15 free fermions in a floor plan of ten rectangles

· A B C D
E F G · ·
H I J · ·

The lettered columns are 3, 1, 1, 1 and 1 wide, and the rows, from the top, 2, 1 and 1 high. Spinless fermions fill the lowest 15 levels λₙ of the continuum −∇² in their union, which has hard walls. Bound each level and the total energy. What would spin change?

Bounds are rounded outwards (lower ones down, upper ones up). Gaps and percentages come from the printed bounds.

With area 18, the Li–Yau bound on the sum is 2π×15²/18 ≥ 78.53. Cutting the region into rectangles, and freeing each side that isn't entirely wall, lowers every level. A rectangle's levels are π² times the sum of (half-waves/length)² along x and y:

piece | size | hard on | levels/π²
ABCD | 4×2 | left, right, top | (1/4)² + (1/4)² = 1/8; (1/2)² + (1/4)² = 5/16; (1/4)² + (3/4)² = 5/8; (3/4)² + (1/4)² = 5/8; (1/2)² + (3/4)² = 13/16; 1 + (1/4)² = 17/16; (3/4)² + (3/4)² = 9/8; too high: 1 + (3/4)² = 25/16
EH | 3×2 | left, bottom, top | (1/6)² + (1/2)² = 5/18; (1/2)² + (1/2)² = 1/2; (5/6)² + (1/2)² = 17/18; (1/6)² + 1 = 37/36; too high: (1/2)² + 1 = 5/4
FGIJ | 2×2 | right, bottom | (1/4)² + (1/4)² = 1/8; (1/4)² + (3/4)² = 5/8; (3/4)² + (1/4)² = 5/8; (3/4)² + (3/4)² = 9/8; too high: (1/4)² + (5/4)² = 13/8

Hard partitions raise every level:

piece | size | levels/π²
ABCD | 4×2 | (1/4)² + (1/2)² = 5/16; (1/2)² + (1/2)² = 1/2; (3/4)² + (1/2)² = 13/16; (1/4)² + 1 = 17/16; (1/2)² + 1 = 5/4; 1 + (1/2)² = 5/4; (3/4)² + 1 = 25/16; too high: (5/4)² + (1/2)² = 29/16
EFGHIJ | 5×2 | (1/5)² + (1/2)² = 29/100; (2/5)² + (1/2)² = 41/100; (3/5)² + (1/2)² = 61/100; (4/5)² + (1/2)² = 89/100; (1/5)² + 1 = 26/25; (2/5)² + 1 = 29/25; 1 + (1/2)² = 5/4; (3/5)² + 1 = 34/25; too high: (4/5)² + 1 = 41/25

Crouzeix–Raviart levels μₙ on triangles of diameter at most h give 1/λₙ ≤ 1/μₙ + (0.1893h)² (Liu). This proves λ₁₇ ≥ 16.2, which lets the Lehmann–Goerisch method turn 16 piecewise polynomial Ritz functions into lower bounds. Level by level, there are four lower bounds and two upper ones:

n | ≥ cut | ≥ enclosing 7×4 box | ≥ Liu | ≥ Lehmann | ≤ Ritz | ≤ partitioned
1 | 1.23 | 0.81 | 2.13 | 2.15254 | 2.15256 | 2.87
2 | 1.23 | 1.42 | 2.88 | 2.89442 | 2.89443 | 3.09
3 | 2.74 | 2.42 | 3.64 | 3.66112 | 3.66113 | 4.05
4 | 3.08 | 2.66 | 4.57 | 4.59464 | 4.59465 | 4.94
5 | 4.93 | 3.27 | 5.71 | 5.75189 | 5.75191 | 6.03
6 | 6.16 | 3.83 | 7.13 | 7.19855 | 7.19858 | 8.02
7 | 6.16 | 4.28 | 7.75 | 7.83802 | 7.83806 | 8.79
8 | 6.16 | 5.65 | 8.52 | 8.60887 | 8.60890 | 10.27
9 | 6.16 | 5.69 | 9.79 | 9.92288 | 9.92301 | 10.49
10 | 8.01 | 5.75 | 10.68 | 10.80215 | 10.80224 | 11.45
11 | 9.32 | 6.35 | 11.36 | 11.50330 | 11.50349 | 12.34
12 | 10.14 | 7.36 | 11.77 | 11.91531 | 11.91562 | 12.34
13 | 10.48 | 7.50 | 12.18 | 12.33697 | 12.33702 | 12.34
14 | 11.10 | 7.86 | 12.86 | 13.03970 | 13.04009 | 13.43
15 | 11.10 | 8.77 | 13.73 | 13.93943 | 13.94039 | 15.43

Below, bracketing sums the cut and partitioned columns, and the finer Liu row and the last row sum theirs. The other rows are separate runs. Rows with a polynomial degree use Lehmann–Goerisch and Ritz, on meshes that are plain or graded towards the re-entrant corners. Liu's totals are compared with the last upper bound.

method | size | total ≥ | total ≤ | gap/upper | time
bracketing | 3 and 2 pieces | 98 | 136 | 28% | –
Liu, h = 0.56 | 432 edges | 107.9 | – | 14% | 30 ms
Liu, h = 0.14 | 7200 edges | 124.7 | – | 1.2% | 0.6 s
degree 2 | 129 functions | no bound, as Ritz value 16 is 17.10 | 132.6 | – | 5 ms
degree 3 | 307 functions | 124.2 | 126.7 | 2.0% | 20 ms
degree 3, graded | 511 functions | 124.9 | 126.6 | 1.3% | 30 ms
degree 5, graded | 2051 functions | 126.1597 | 126.1621 | 0.0019% | 80 ms

With spin ½, the 15 particles can share orbitals.

up, down | lower | upper | share of the polarized energy
14, 1 | 114.37 | 114.38 | 91%
13, 2 | 104.22 | 104.23 | 83%
12, 3 | 95.551 | 95.553 | 76%
11, 4 | 88.231 | 88.232 | 70%
10, 5 | 82.479 | 82.481 | 65%
9, 6 | 78.876 | 78.877 | 63%
8, 7 | 76.791 | 76.792 | 61%